A self-gravitating Bose mixture of 6 + 5 particles with masses 1 and 2

In the 3D continuum (ħ = 1), 6 bosons A of mass 1 and 5 bosons B of mass 2 attract through −g/r, with g = 1 for AA, 4 for BB and 2 for AB. Bound the lowest energy E at zero total momentum.

Final and intermediate bounds are rounded outwards (lower ones down, upper ones up). Gaps come from the printed bounds.

1. Sharing the kinetic energy. Give like pairs k = (pᵢ − pⱼ)/2, and unlike ones, with i in A, k = xpᵢ − ypⱼ, where x + y = 1. Each k is conjugate to its pair's separation, so if the kinetic energy is Σ ak², H is a sum of hydrogen atoms, each at least −g²/(4a). Let S and S′ be each species' sum of p², and ±Q its total momentum. Then Σ k² is (6S − Q²)/4 over AA, (5S′ − Q²)/4 over BB, and 5x²S + 6y²S′ + 2xyQ² over AB. Matching the kinetic energy fixes the three a. The best x below comes from a scan.
x = 1/2: (27/121)(6S − Q²)/4 + (5/121)(5S′ − Q²)/4 + (16/121)(5S/4 + 3S′/2 + Q²/2) = S/2 + S′/4,
so E ≥ −(15·1²/(27/121) + 10·4²/(5/121) + 30·2²/(16/121))/4 = −87241/72 ≥ −1211.7.
x = 2/3: (1/8)(6S − Q²)/4 + (1/8)(5S′ − Q²)/4 + (9/64)(20S/9 + 2S′/3 + 4Q²/9) = S/2 + S′/4,
so E ≥ −(15·1²/(1/8) + 10·4²/(1/8) + 30·2²/(9/64))/4 = −1690/3 ≥ −563.4.
x = 3/4: (3/49)(6S − Q²)/4 + (23/147)(5S′ − Q²)/4 + (64/441)(45S/16 + 3S′/8 + 3Q²/8) = S/2 + S′/4,
so E ≥ −(15·1²/(3/49) + 10·4²/(23/147) + 30·2²/(64/441))/4 ≥ −523.7.

2. Local energy. For ψ > 0, E is at least the least Hψ/ψ (Barta). Take a product of e^(−cr) over pairs, with c = μg and μ the reduced mass. Every 1/r cancels, each pair leaves −c²/(2μ), and each angle leaves −w cos θ, with w the product of the corner's two c over its mass. Maximize each triangle's three angles together. With unit vectors eᵢ along the opposite sides, taken round the triangle, Σ wᵢ cos θᵢ = w₁w₂w₃(Σ 1/wᵢ² − |Σ eᵢ/wᵢ|²)/2. Drop the square, unless one 1/w outweighs the other two: then the maximum is on a line, the two larger w less the smallest. Here c = 1/2 for AA, 4 for BB and 4/3 for AB, and the pairs leave −15·(1/4) − 10·8 − 30·(4/3) = −495/4.
20 triangles AAA: w = 1/4, 1/4, 1/4 give at most 3·(1/4)/2 = 0.375
75 triangles AAB: w = 2/3, 2/3, 8/9 give at most ((8/9)·(2/3)/(2/3) + (8/9)·(2/3)/(2/3) + (2/3)·(2/3)/(8/9))/2 ≤ 1.139
60 triangles ABB: w = 16/9, 8/3, 8/3 give at most ((8/3)·(8/3)/(16/9) + (8/3)·(16/9)/(8/3) + (8/3)·(16/9)/(8/3))/2 ≤ 3.778
Ten triangles BBB: w = 8, 8, 8 give at most 3·8/2 = 12
So E ≥ −495/4 − 20·0.375 − 75·1.139 − 60·3.778 − 10·12 ≥ −563.4.

3. Product states. Any state bounds E from above, by −V²/(4T) after the best dilation, where V is its attraction and T its kinetic energy less the centre of mass's. N particles of mass m add N(1/m − 1/16)⟨p²⟩/2 to T. Clouds from e^(−ar) and e^(−br) have ⟨1/r₁₂⟩ = ab(a² + 3ab + b²)/(a + b)³, which is 5a/8 at a = b. For e^(−ar²/2) and e^(−br²/2) it's 2√(ab/(π(a + b))). T is 45/16 of an A's ⟨p²⟩ plus 35/32 of a B's.
With A in e^(−7r) and B in e^(−13r), T = (45/16)·49 + (35/32)·169 = 10325/32 and V = 15·5·7/8 + 40·5·13/8 + 60·7·13·(7² + 3·7·13 + 13²)/20³ ≥ 725.73. So E ≤ −725.73²/(4·(10325/32)) ≤ −408.0.
With A in e^(−2r²) and B in e^(−13r²/2), T = 1.5·((45/16)·4 + (35/32)·13) = 2445/64 and V = (2/√π)(15·√2 + 40·√(13/2) + 60·√(52/17)) ≥ 257.41. So E ≤ −257.41²/(4·(2445/64)) ≤ −433.6.

Result: −523.7 ≤ E ≤ −433.6. Relative to the trial state's total binding, 433.6, the gaps are 179% (shared kinetic energy at x = 1/2), 29.9% (shared kinetic energy at x = 2/3), 20.8% (shared kinetic energy at x = 3/4) and 29.9% (local energy). Alone, each species' energy is at least −N²(N − 1)mg²/16 (Hall–Post), or −45/4 − 200 in all, so mixing gains at least 222.3.

Second case. 6 bosons A of mass 1 and 5 bosons B of mass 2 attract through −g/r, with g = 1 for AA, 1 for BB and 1 for AB.

1. Sharing the kinetic energy.
x = 1/2: (27/121)(6S − Q²)/4 + (5/121)(5S′ − Q²)/4 + (16/121)(5S/4 + 3S′/2 + Q²/2) = S/2 + S′/4,
so E ≥ −(15·1²/(27/121) + 10·1²/(5/121) + 30·1²/(16/121))/4 = −38599/288 ≥ −134.1.
x = 2/3: (1/8)(6S − Q²)/4 + (1/8)(5S′ − Q²)/4 + (9/64)(20S/9 + 2S′/3 + 4Q²/9) = S/2 + S′/4,
so E ≥ −(15·1²/(1/8) + 10·1²/(1/8) + 30·1²/(9/64))/4 = −310/3 ≥ −103.4.
x = 5/8: (283/1849)(6S − Q²)/4 + (197/1849)(5S′ − Q²)/4 + (256/1849)(125S/64 + 27S′/32 + 15Q²/32) = S/2 + S′/4,
so E ≥ −(15·1²/(283/1849) + 10·1²/(197/1849) + 30·1²/(256/1849))/4 ≥ −102.2.

2. Local energy. Here c = 1/2 for AA, 1 for BB and 2/3 for AB, and the pairs leave −15·(1/4) − 10·(1/2) − 30·(1/3) = −75/4.
20 triangles AAA: w = 1/4, 1/4, 1/4 give at most 3·(1/4)/2 = 0.375
75 triangles AAB: w = 1/3, 1/3, 2/9 give at most ((1/3)·(1/3)/(2/9) + (1/3)·(2/9)/(1/3) + (1/3)·(2/9)/(1/3))/2 ≤ 0.4723
60 triangles ABB: w = 4/9, 1/3, 1/3 give at most ((4/9)·(1/3)/(1/3) + (4/9)·(1/3)/(1/3) + (1/3)·(1/3)/(4/9))/2 ≤ 0.5695
Ten triangles BBB: w = 1/2, 1/2, 1/2 give at most 3·(1/2)/2 = 0.75
So E ≥ −75/4 − 20·0.375 − 75·0.4723 − 60·0.5695 − 10·0.75 ≥ −103.4.

3. Product states. T is 45/16 of an A's ⟨p²⟩ plus 35/32 of a B's.
With A in e^(−5r) and B in e^(−7r), T = (45/16)·25 + (35/32)·49 = 3965/32 and V = 15·5·5/8 + 10·5·7/8 + 30·5·7·(5² + 3·5·7 + 7²)/12³ ≥ 199.39. So E ≤ −199.39²/(4·(3965/32)) ≤ −80.2.
With A in e^(−2r²) and B in e^(−7r²/2), T = 1.5·((45/16)·4 + (35/32)·7) = 1815/64 and V = (2/√π)(15·√2 + 10·√(7/2) + 30·√(28/11)) ≥ 99.054. So E ≤ −99.054²/(4·(1815/64)) ≤ −86.4.

Result: −102.2 ≤ E ≤ −86.4. Relative to the trial state's total binding, 86.4, the gaps are 55.2% (shared kinetic energy at x = 1/2), 19.7% (shared kinetic energy at x = 2/3), 18.3% (shared kinetic energy at x = 5/8) and 19.7% (local energy). Alone, each species' energy is at least −N²(N − 1)mg²/16 (Hall–Post), or −45/4 − 25/2 in all, so mixing gains at least 62.6.

Third case. 6 bosons A of mass 1 and 5 bosons B of mass 2 attract through −g/r, with g = 1 for AA, 2 for BB and 3 for AB.

1. Sharing the kinetic energy.
x = 1/2: (27/121)(6S − Q²)/4 + (5/121)(5S′ − Q²)/4 + (16/121)(5S/4 + 3S′/2 + Q²/2) = S/2 + S′/4,
so E ≥ −(15·1²/(27/121) + 10·2²/(5/121) + 30·3²/(16/121))/4 ≥ −769.3.
x = 2/3: (1/8)(6S − Q²)/4 + (1/8)(5S′ − Q²)/4 + (9/64)(20S/9 + 2S′/3 + 4Q²/9) = S/2 + S′/4,
so E ≥ −(15·1²/(1/8) + 10·2²/(1/8) + 30·3²/(9/64))/4 = −590.
x = 0.7: (283/2809)(6S − Q²)/4 + (389/2809)(5S′ − Q²)/4 + (400/2809)(2.45S + 0.54S′ + 0.42Q²) = S/2 + S′/4,
so E ≥ −(15·1²/(283/2809) + 10·2²/(389/2809) + 30·3²/(400/2809))/4 ≥ −583.5.

2. Local energy. Here c = 1/2 for AA, 2 for BB and 2 for AB, and the pairs leave −15·(1/4) − 10·2 − 30·3 = −455/4.
20 triangles AAA: w = 1/4, 1/4, 1/4 give at most 3·(1/4)/2 = 0.375
75 triangles AAB: w = 1, 1, 2 give at most (2·1 + 2·1 + 1/2)/2 = 2.25
60 triangles ABB: w = 4, 2, 2 give at most (4·2/2 + 4·2/2 + 2·2/4)/2 = 4.5
Ten triangles BBB: w = 2, 2, 2 give at most 3·2/2 = 3
So E ≥ −455/4 − 20·0.375 − 75·2.25 − 60·4.5 − 10·3 = −590.

3. Product states. T is 45/16 of an A's ⟨p²⟩ plus 35/32 of a B's.
With A in e^(−2r) and B in e^(−3r), T = (45/16)·4 + (35/32)·9 = 675/32 and V = 15·5·2/8 + 20·5·3/8 + 90·2·3·(2² + 3·2·3 + 3²)/5³ = 190.17. So E ≤ −190.17²/(4·(675/32)) ≤ −428.6.
With A in e^(−r²/2) and B in e^(−r²), T = 1.5·(45/16 + (35/32)·2) = 15/2 and V = (2/√π)(15·√(1/2) + 20·√1 + 90·√(2/3)) ≥ 117.45. So E ≤ −117.45²/(4·(15/2)) ≤ −459.8.

Result: −583.5 ≤ E ≤ −459.8. Relative to the trial state's total binding, 459.8, the gaps are 67.3% (shared kinetic energy at x = 1/2), 28.3% (shared kinetic energy at x = 2/3), 26.9% (shared kinetic energy at x = 0.7) and 28.3% (local energy). Alone, each species' energy is at least −N²(N − 1)mg²/16 (Hall–Post), or −45/4 − 50 in all, so mixing gains at least 398.5.